Testing a local energy checked on a grid for a particle on the 3-sphere

(a) A particle on the unit 3-sphere has H = −∇² + V with V = 16 cos θ + 16 cos²θ − 2 cos³θ (ħ²/2m = 1), where θ is the angle from a pole. E₀ is its lowest energy. The ground state has no node, so work among functions of θ alone. Here ∇²ψ = ψ″ + 2ψ′ cot θ, with weight sin²θ. With c = cos θ ∈ [−1, 1], V = −2c³ + 16c² + 16c. Let C be the least value of Hξ/ξ at c = −1, 0 and 1, where ξ > 0 has −ξ′/ξ = (−c − 1) sin θ. Prove or refute the claim E₀ ≥ C.
(b) As in (a), with V = 16 cos θ + 16 cos²θ − 4 cos³θ (which becomes −4c³ + 16c² + 16c) and −ξ′/ξ = −c sin θ.
(c) As in (a), with V = 16 cos θ + 16 cos²θ − 16 cos³θ (which becomes −16c³ + 16c² + 16c) and −ξ′/ξ = −4c sin θ.

Bounds are rounded outwards (lower ones down, upper ones up). Gaps and percentages come from the rounded numbers as printed.

(a) The local energy is −2c³ + 16c² + 16c + (−4c² − 3c + 1) − (−c⁴ − 2c³ + 2c + 1) = c⁴ + 12c² + 11c, with the values
  c = −1: 1 + 12 − 11 = 2
  c = 0: 0
  c = 1: 1 + 12 + 11 = 24
so C = 0. But at c = −1/2 it is 1/16 + 3 − 11/2 = −39/16, which is lower, so Barta's inequality with ξ does not give C.

Take ψ = 1 − c, so that ψ′ = sin θ. Averaging over the normalized measure, ⟨cⁿ⁺²⟩/⟨cⁿ⟩ = (n + 1)/(n + 4) and odd moments vanish, so ⟨c²⟩ = 1/4 and ⟨c⁴⟩ = 1/8. Then
  norm = ⟨c² − 2c + 1⟩ = 1/4 + 1 = 5/4
  kinetic = ⟨−c² + 1⟩ = −1/4 + 1 = 3/4
  potential = ⟨−2c⁵ + 20c⁴ − 18c³ − 16c² + 16c⟩ = 5/2 − 4 = −3/2
and E₀ ≤ (3/4 − 3/2)/(5/4) = −3/5 = −0.6. That is less than C, so the claim is false.

A valid lower bound. For real W(θ), integrating ‖ψ′ + Wψ‖² by parts gives H = A†A + U, with A = d/dθ + W and U = V + div W − W², where div W = W′ + 2W cot θ. As A†A ≥ 0, E₀ ≥ inf U, and a number lies under U if the difference can be written with no negative term. With W = (bc + a) sin θ, U = b²c⁴ + (2ab − 2)c³ + (a² − b² + 4b + 16)c² + (−2ab + 3a + 16)c − a² − b, and inf U is largest near a = −1.95 and b = −2.65. For W = (−13c/5 − 29/15) sin θ,
  div W = −52c²/5 − 29c/5 + 13/5 and W² = −169c⁴/25 − 754c³/75 + 136c²/45 + 754c/75 + 841/225
  U = 169c⁴/25 + 604c³/75 + 116c²/45 + 11c/75 − 256/225
  U + 47/40 = (242/1675)(c + 67/132)² + (169/25)c²(c + 302/507)² + 5906c²/169845 ≥ 0
so E₀ ≥ −47/40 > −1.18.

So −1.18 ≤ E₀ ≤ −0.60, a gap of 21% of the zero-point energy (2.74). Numerically (uncertified) E₀ ≈ −1.041. On the same scale the lower bound misses it by 5.1%, and the upper by 16%. C = 0 lies above the numerical E₀ by 38% of that scale.

(b) The local energy is −4c³ + 16c² + 16c + (1 − 4c²) − (c² − c⁴) = c⁴ − 4c³ + 11c² + 16c + 1, with the values
  c = −1: 1 + 4 + 11 − 16 + 1 = 1
  c = 0: 1
  c = 1: 1 − 4 + 11 + 16 + 1 = 25
so C = 1. But at c = −1/2 it is 1/16 + 1/2 + 11/4 − 8 + 1 = −59/16, which is lower, so Barta's inequality with ξ does not give C.

Take ψ = 1 − c, so that ψ′ = sin θ. Averaging over the normalized measure, ⟨cⁿ⁺²⟩/⟨cⁿ⟩ = (n + 1)/(n + 4) and odd moments vanish, so ⟨c²⟩ = 1/4 and ⟨c⁴⟩ = 1/8. Then
  norm = ⟨c² − 2c + 1⟩ = 1/4 + 1 = 5/4
  kinetic = ⟨−c² + 1⟩ = −1/4 + 1 = 3/4
  potential = ⟨−4c⁵ + 24c⁴ − 20c³ − 16c² + 16c⟩ = 3 − 4 = −1
and E₀ ≤ (3/4 − 1)/(5/4) = −1/5 = −0.2. That is less than C, so the claim is false.

A valid lower bound. With W = (bc + a) sin θ, U = b²c⁴ + (2ab − 4)c³ + (a² − b² + 4b + 16)c² + (−2ab + 3a + 16)c − a² − b, and inf U is largest near a = −1.90 and b = −2.85. For W = (−14c/5 − 19/10) sin θ,
  div W = −56c²/5 − 57c/10 + 14/5 and W² = −196c⁴/25 − 266c³/25 + 423c²/100 + 266c/25 + 361/100
  U = 196c⁴/25 + 166c³/25 + 57c²/100 − 17c/50 − 81/100
  U + 13/15 = (196/25)(c² + 83c/196 − 1/16)² + (353/2450)(c + 735/2824)² + 2207/135552 ≥ 0
so E₀ ≥ −13/15 > −0.87.

So −0.87 ≤ E₀ ≤ −0.20, a gap of 23% of the zero-point energy (2.95). Numerically (uncertified) E₀ ≈ −0.656. On the same scale the lower bound misses it by 7.3%, and the upper by 15%. C = 1 lies above the numerical E₀ by 56% of that scale.

(c) The local energy is −16c³ + 16c² + 16c + (4 − 16c²) − (16c² − 16c⁴) = 16c⁴ − 16c³ − 16c² + 16c + 4, with the values
  c = −1: 16 + 16 − 16 − 16 + 4 = 4
  c = 0: 4
  c = 1: 16 − 16 − 16 + 16 + 4 = 4
so C = 4. But at c = −1/2 it is 1 + 2 − 4 − 8 + 4 = −5, which is lower, so Barta's inequality with ξ does not give C.

Take ψ = 1 − c, so that ψ′ = sin θ. Averaging over the normalized measure, ⟨cⁿ⁺²⟩/⟨cⁿ⟩ = (n + 1)/(n + 4) and odd moments vanish, so ⟨c²⟩ = 1/4 and ⟨c⁴⟩ = 1/8. Then
  norm = ⟨c² − 2c + 1⟩ = 1/4 + 1 = 5/4
  kinetic = ⟨−c² + 1⟩ = −1/4 + 1 = 3/4
  potential = ⟨−16c⁵ + 48c⁴ − 32c³ − 16c² + 16c⟩ = 6 − 4 = 2
and E₀ ≤ (3/4 + 2)/(5/4) = 11/5 = 2.2. That is less than C, so the claim is false.

A valid lower bound. With W = (kc² + bc + a) sin θ, U = k²c⁶ + 2bkc⁵ + (2ak + b² − k²)c⁴ + (2ab − 2bk + 5k − 16)c³ + (a² − 2ak − b² + 4b + 16)c² + (−2ab + 3a − 2k + 16)c − a² − b, and inf U is largest near a = −1.49, b = −2.93 and k = 1.59. For W = (5c²/3 − 3c − 3/2) sin θ,
  div W = 25c³/3 − 12c² − 47c/6 + 3 and W² = −25c⁶/9 + 10c⁵ − 11c⁴/9 − 19c³ + 7c²/4 + 9c + 9/4
  U = 25c⁶/9 − 10c⁵ + 11c⁴/9 + 34c³/3 + 9c²/4 − 5c/6 + 3/4
  U − 16/25 = (c + 3/5)²[(c − 1/10)²[(1 − c)(10 − 25c/9) + 113/36] + (1/2)(c − 26/45)² + 47/6480] + 47c²/450 ≥ 0
so E₀ ≥ 16/25 = 0.64.

So 0.64 ≤ E₀ ≤ 2.20, a gap of 40% of the zero-point energy (3.90). Numerically (uncertified) E₀ ≈ 0.938. On the same scale the lower bound misses it by 7.6%, and the upper by 32%. C = 4 lies above the numerical E₀ by 79% of that scale.